Is there a gap in a qubit chain with the moves 0001 ↔ 0100 and 0010 ↔ 1000?

Each site of an infinite chain has the states |0⟩, |1⟩, and H = Σhᵢ, where hᵢ acts on 4 consecutive sites as 2P₁ + 2P₂ + (1/2)P₃, with orthogonal projectors on
P₁: |0001⟩ − |0100⟩
P₂: 2|0010⟩ − |1000⟩
P₃: the span of |0011⟩, |1111⟩
Bound Δ, the infimum of the positive spectrum over all finite defects and domain walls between zero-energy states.

All bounds are rounded outwards (lower ones down, upper ones up). The percentage width comes from the printed bounds, as does the percentage after “at least”, which is rounded down.

The moves conserve the count N(1). Up to period 3, the repeating patterns on which no term acts are 0, 01 and 011.

Upper bounds. H maps a finite defect in such patterns only to other shapes and positions of it, and any positive level among these is at least Δ (z is the Bloch phase per step, tried at ±1). A search of hundreds of defects for low levels gave these examples:
- …110110 0 011011… and …101101 00 101101… form a closed class, which travels in steps of 3. On it 10H = [[19,−8−10z⁻¹], [−8−10z,26]]. At z = 1 the lowest level is (45 − √1345)/20 ≤ 0.4163.
- …000 1 000… only hops, in steps of 2. On it 5H = 20 − 9z − 9z⁻¹. At z = 1 this is 2/5.
- …011011 1 000… reaches more than 1000 shapes. Keeping 3, 10, 40, 200, 1000 of them, always adding the narrowest neighbour (widths up to 4, 7, 11, 15, 19), and minimizing ⟨H²⟩/⟨H⟩, which ignores zero modes, gives Δ ≤ 0.628, 0.332, 0.115, 0.0701, 0.0630.

On 5 sites, h₁+h₂ splits the strings on which it acts into connected classes:
00001 00100 10000: [[5,−5,0], [−5,13,−4], [0,−4,2]]/5, characteristic polynomial x(5x² − 20x + 12), eigenvalues 0, (10 − 2√10)/5, (10 + 2√10)/5
00010 01000: [[13,−9], [−9,7]]/5, characteristic polynomial 5x² − 20x + 2, eigenvalues (10 − 3√10)/5, (10 + 3√10)/5
00011 01001: [[3,−2], [−2,2]]/2, characteristic polynomial 2x² − 5x + 1, eigenvalues (5 − √17)/4, (5 + √17)/4
00101 10001 10100: [[8,−4,0], [−4,7,−5], [0,−5,5]]/5, characteristic polynomial x(5x² − 20x + 18), eigenvalues 0, (10 − √10)/5, (10 + √10)/5
00110 (and 4 more with this spectrum): 1/2
10010 11000: [[8,−4], [−4,2]]/5, eigenvalues 0, 2
11111: 1

On 7 sites, h₁+h₂+h₃+h₄ has these lowest classes:
0000001 0000100 0010000 1000000: [[5,−5,0,0], [−5,18,−9,0], [0,−9,15,−4], [0,0,−4,2]]/5, characteristic polynomial 25x⁴ − 200x³ + 389x² − 172x + 4, eigenvalues 0.0246, 0.591, 2.07, 5.31
0000110 0010010 0011000 1000010 1001000 1100000: [[15,−10,0,0,0,0], [−10,42,−8,−8,0,0], [0,−8,9,0,0,0], [0,−8,0,30,−18,0], [0,0,0,−18,30,−8], [0,0,0,0,−8,4]]/10, eigenvalues 0.0390, 0.600, 1.23, 1.48, …
0000111 0010011 1000011 1001001 1100001 1100100 1110000: [[15,−10,0,0,0,0,0], [−10,31,−8,0,0,0,0], [0,−8,19,−10,0,0,0], [0,0,−10,26,−8,0,0], [0,0,0,−8,14,−10,0], [0,0,0,0,−10,26,−8], [0,0,0,0,0,−8,4]]/10, eigenvalues 0.0117, 0.558, 0.915, 1.46, …
0001101 0100101 0110001 0110100: [[15,−10,0,0], [−10,26,−8,0], [0,−8,14,−10], [0,0,−10,10]]/10, characteristic polynomial 10x⁴ − 65x³ + 125x² − 70x + 2, eigenvalues 0.0302, 0.922, 2.06, 3.48
0010110 1000110 1010010 1011000: [[16,−8,0,0], [−8,19,−10,0], [0,−10,26,−8], [0,0,−8,4]]/10, characteristic polynomial 50x⁴ − 325x³ + 615x² − 330x + 16, eigenvalues 0.0537, 0.802, 2.09, 3.56

Lower bounds. Let εₘ be the least nonzero level of m consecutive terms with open ends. Terms more than 3 apart commute, so their products are ≥ 0, and ‖h‖ ≤ 2. Squaring the block and adding its translates, as Knabe did, then gives Δ ≥ (mεₘ − 3² × 2)/(m − 3), which no length below makes positive. More flexibly, a semidefinite program makes Σᵢⱼhᵢhⱼ/(m − |i − j|) − γΣhᵢ/m + Y⊗1 − 1⊗Y ≥ 0 on the block, where Y acts on the excited states of m − 1 terms, within each class of strings that they connect. Over all translates Y cancels and only distant products are missing, so H² ≥ γH and Δ ≥ γ.
m | largest matrix | εₘ ≥ | in the class of | unknowns in Y | γ | seconds
4 | 7 | 0.0117 | 0000111 | 72 | fails (≈ −0.32) | 0.06
5 | 10 | 0.0194 | 00000111 | 210 | fails (≈ −0.17) | 0.1
6 | 20 | 0.0195 | 000010111 | 584 | 0.00466 | 0.8
7 | 34 | 0.0195 | 0000110111 | 1632 | 0.0304 | 4
8 | 52 | 0.0195 | 00001110111 | 4642 | 0.0466 | 24
9 | 74 | 0.0195 | 000001110111 | – | not run | 0.4

What mattered at m = 7. Each version of that inequality is limited by a worst block state (uncertified), whose products at distance 0, 1, … add up to about the best γ, in units of its energy. With Y = 0 it has <1, 5, 1, 44, 17, 30, 3% of its energy on successive terms, whereas Y forces equal shares.
version | % of its energy in the leading parts of h | products by distance | γ
Y = 0 | P₁: 52, P₂: 31, P₃: 17 | 1.745, −0.604, −1.750, 0.235, ≈0, ≈0, ≈0 | none
no products beyond distance 3 | P₁: 65, P₂: 34, P₃: 1 | 1.979, −0.932, −1.160, 0.005 | none
full | P₁: 65, P₂: 32, P₃: 3 | 1.9581, −1.0614, −1.0609, 0.0980, 0.0539, 0.0314, 0.0114 | 0.0304

So 0.0466 ≤ Δ ≤ 0.0630, a width of 26% of the upper bound. The level ε₉ ≤ 0.0196, with ≈0, ≈0, ≈0, <1, 12, 17, 29, 22, 20% of its energy on successive terms, lies at least 57% below Δ: the ends put it inside the bulk gap.